Ground-state bootstrap of an anharmonic well in a magnetic field

A spinless particle of unit mass and charge moves in ℝ³, with ħ = 1, in a uniform field B = 4 along z. H = ½(p − A)² + V, with A = ½B(−y, x, 0) and
  V = −0.25(x² + y² + z²) + 0.5(x² + y² + z²)² + 0.25(x²y² + x²z² + y²z²) + 0.25xyz.
Bound the ground energy E₀ on both sides.

Bounds, including those on V and trial energies, are rounded outwards (lower ones down, upper ones up). Widths, growth factors and percentages come from the printed numbers, and keep two significant digits.

Expanded,
  H = 0.5p_x² + 0.5p_y² + 0.5p_z² − 2xp_y + 2yp_x + 0.5x⁴ + 1.25x²y² + 1.25x²z² + 0.5y⁴ + 1.25y²z² + 0.5z⁴ + 0.25xyz + 1.75x² + 1.75y² − 0.25z².
Means are averaged over the symmetries (x, y) → (−x, −y); (y, z) → (−y, −z) with complex conjugation; (x, y, z) → (y, −x, −z). The equations of motion are
  i[H, x] = p_x + 2y
  i[H, y] = p_y − 2x
  i[H, z] = p_z
  i[H, p_x] = 2p_y − 2x³ − 2.5xy² − 2.5xz² − 0.25yz − 3.5x
  i[H, p_y] = −2p_x − 2.5x²y − 2y³ − 2.5yz² − 0.25xz − 3.5y
  i[H, p_z] = −2.5x²z − 2.5y²z − 2z³ − 0.25xy + 0.5z
and stationarity gives
  O = xp_x: ⟨p_x²⟩ + 2⟨xp_y⟩ + 2⟨yp_x⟩ − 2⟨x⁴⟩ − 2.5⟨x²y²⟩ − 2.5⟨x²z²⟩ − 0.25⟨xyz⟩ − 3.5⟨x²⟩ = 0
  O = yp_y: ⟨p_y²⟩ − 2⟨xp_y⟩ − 2⟨yp_x⟩ − 2.5⟨x²y²⟩ − 2⟨y⁴⟩ − 2.5⟨y²z²⟩ − 0.25⟨xyz⟩ − 3.5⟨y²⟩ = 0
  O = zp_z: ⟨p_z²⟩ − 2.5⟨x²z²⟩ − 2.5⟨y²z²⟩ − 2⟨z⁴⟩ − 0.25⟨xyz⟩ + 0.5⟨z²⟩ = 0
No operator lowers the ground energy, so ⟨O†[H, O]⟩ ≥ 0:
  O = x − iy: −⟨xp_y⟩ + ⟨yp_x⟩ + 2⟨x²⟩ + 2⟨y²⟩ + 1 ≥ 0
  O = p_x + ip_y: −2⟨p_x²⟩ − 2⟨p_y²⟩ + 2⟨x³p_y⟩ − 2.5⟨x²yp_x⟩ + 2.5⟨xy²p_y⟩ + 2.5⟨xz²p_y⟩ − 2⟨y³p_x⟩ − 2.5⟨yz²p_x⟩ − 0.25⟨xzp_x⟩ + 0.25⟨yzp_y⟩ + 3.5⟨xp_y⟩ − 3.5⟨yp_x⟩ + 4.25⟨x²⟩ + 4.25⟨y²⟩ + 2.5⟨z²⟩ + 3.5 ≥ 0
  O = p_x − ip_y: 2⟨p_x²⟩ + 2⟨p_y²⟩ − 2⟨x³p_y⟩ + 2.5⟨x²yp_x⟩ − 2.5⟨xy²p_y⟩ − 2.5⟨xz²p_y⟩ + 2⟨y³p_x⟩ + 2.5⟨yz²p_x⟩ + 0.25⟨xzp_x⟩ − 0.25⟨yzp_y⟩ − 3.5⟨xp_y⟩ + 3.5⟨yp_x⟩ + 4.25⟨x²⟩ + 4.25⟨y²⟩ + 2.5⟨z²⟩ + 3.5 ≥ 0
  O = p_x − ix: −⟨p_x²⟩ + 2⟨xp_y⟩ − 2⟨yp_x⟩ − 2⟨x⁴⟩ − 2.5⟨x²y²⟩ − 2.5⟨x²z²⟩ − 0.25⟨xyz⟩ − 0.5⟨x²⟩ + 1.25⟨y²⟩ + 1.25⟨z²⟩ + 2.25 ≥ 0
  O = p_z − iz: −⟨p_z²⟩ − 2.5⟨x²z²⟩ − 2.5⟨y²z²⟩ − 2⟨z⁴⟩ − 0.25⟨xyz⟩ + 1.25⟨x²⟩ + 1.25⟨y²⟩ + 3.5⟨z²⟩ + 0.25 ≥ 0
Products of x and p are Weyl-ordered.

The lowest Landau level and V ≥ −0.034, which a sum of squares proves, give E₀ ≥ 1.966. With mixed moments, H equals 2.45 + Σ v†Gv, where the positive pivots of G's Gaussian elimination show that it is a sum of squares:
  v = (z², y², x², 1), G = [0.5, 0.4969, 0.4969, −0.4402; 0.4969, 0.5, 0.4957, −0.4395; 0.4969, 0.4957, 0.5, −0.4395; −0.4402, −0.4395, −0.4395, 0.4027], pivots ≈ 0.50, 0.0062, 0.0056, 0.014
    v†Gv = 0.5x⁴ + 0.9914x²y² + 0.9938x²z² + 0.5y⁴ + 0.9938y²z² + 0.5z⁴ − 0.879x² − 0.879y² − 0.8804z² + 0.4027
  v = (p_z, ixy, iz), G = [0.5, −0.0375, −0.5607; −0.0375, 0.2586, 0.0422; −0.5607, 0.0422, 0.6304], pivots ≈ 0.50, 0.26, 0.0016
    v†Gv = 0.5p_z² + 0.2586x²y² + 0.0844xyz + 0.6304z² − 0.5607
  v = (p_y, ip_x, yz, ixz, iy, x), G = [0.5, −0.4361, 0, −0.018, −1.146, −1; −0.4361, 0.5, 0.018, 0, 1, 1.146; 0, 0.018, 0.2562, −0.00237, 0.0001, 0.0414; −0.018, 0, −0.00237, 0.2562, 0.0414, 0.0001; −1.146, 1, 0.0001, 0.0414, 2.629, 2.293; −1, 1.146, 0.0414, 0.0001, 2.293, 2.629], pivots ≈ 0.50, 0.12, 0.25, 0.25, 0.0024, 0.0024
    v†Gv = 0.5p_x² + 0.5p_y² − 2xp_y + 2yp_x + 0.2562x²z² + 0.2562y²z² + 0.1656xyz + 2.629x² + 2.629y² − 2.292
So E₀ ≥ 2.45.

By themselves, squares O†O with O above weight 2 add nothing, since their leading terms can't cancel. They count in the rows that impose both ⟨O†O⟩ ≥ 0 and ⟨O†[H, O]⟩ ≥ 0. The weights are 1 for x, y and z and 2 for each momentum. The table has the least and greatest ⟨H⟩ that the constraints allow, for all O up to a weight, from exactly checked semidefinite duals. The width between them is relative to E₀ − min V ≈ 2.76.

constraints | free moments | lower | upper | width | seconds
squares only | 12 | 2.46 | none | — | 0.02
both, weight 2 | 13 | 2.46 | 3.10 | 0.23 | 0.04
both, weight 3 | 34 | 2.7268 | 2.755 | 0.010 | 0.2
both, weight 4 | 70 | 2.7283393 | 2.72849 | 5.5×10⁻⁵ | 2
both, weight 5 | 138 | 2.72834643 | 2.72834666 | 8.3×10⁻⁸ | 21

A trial state with 24 oscillator states a mode gives E₀ ≤ 2.72834645. With constraints left out at weight 3, each bound's distance from the opposite end of the best interval, [2.72834643, 2.72834645], grows by the factor in brackets:

restriction | lower | upper
momenta appear in no product | 2.702 (×17) | 3.08 (×13)
no O above weight 2 mixes variables | 2.669 (×38) | 2.85 (×4.6)
⟨O†[H, O]⟩ ≥ 0 only to weight 2, stationarity kept | 2.46 (×170) | 3.10 (×14)
⟨O†O⟩ only to weight 2 | 2.46 (×170) | 3.10 (×14)

With ⟨H⟩ at most the trial state's energy, the constraints bound other means, beside uncertified values.

mean of | certified at weight 3 | an optimum with squares only
L = xp_y − yp_x | [−0.0003, 0.0057] | 0 within 10⁻⁴
x² + y² | [0.4083, 0.4121] | 0.44
(x² + y²)² | [0.3254, 0.3328] | 0.38

The trial states (x + iy)ᵐ exp(−(x² + y²)/4v − z²/1.2) have energies
  m = 0: 0.25/v + 143/300 + 4.25v + 4.25v² ≤ 2.747 at v = 0.2
  m = 1: 0.5/v − 457/300 + 8.5v + 12.75v² ≤ 3.184 at v = 0.19
At B = 0, weight 3 and a trial state put the ground energy in [1.7318, 1.7354], so the diamagnetic shift is in [0.99294, 0.99655]. Keeping the zero-field state adds B²⟨x² + y²⟩/8 ≈ 1.240, which is 24% above the shift's upper bound. In other fields, at weight 3:

B | E₀ | ⟨xp_y − yp_x⟩
2 | [2.022, 2.067] | [−0.005, 0.024]
6 | [3.605, 3.629] | [−0.001, 0.018]
8 | [4.549, 4.571] | [−0.001, 0.016]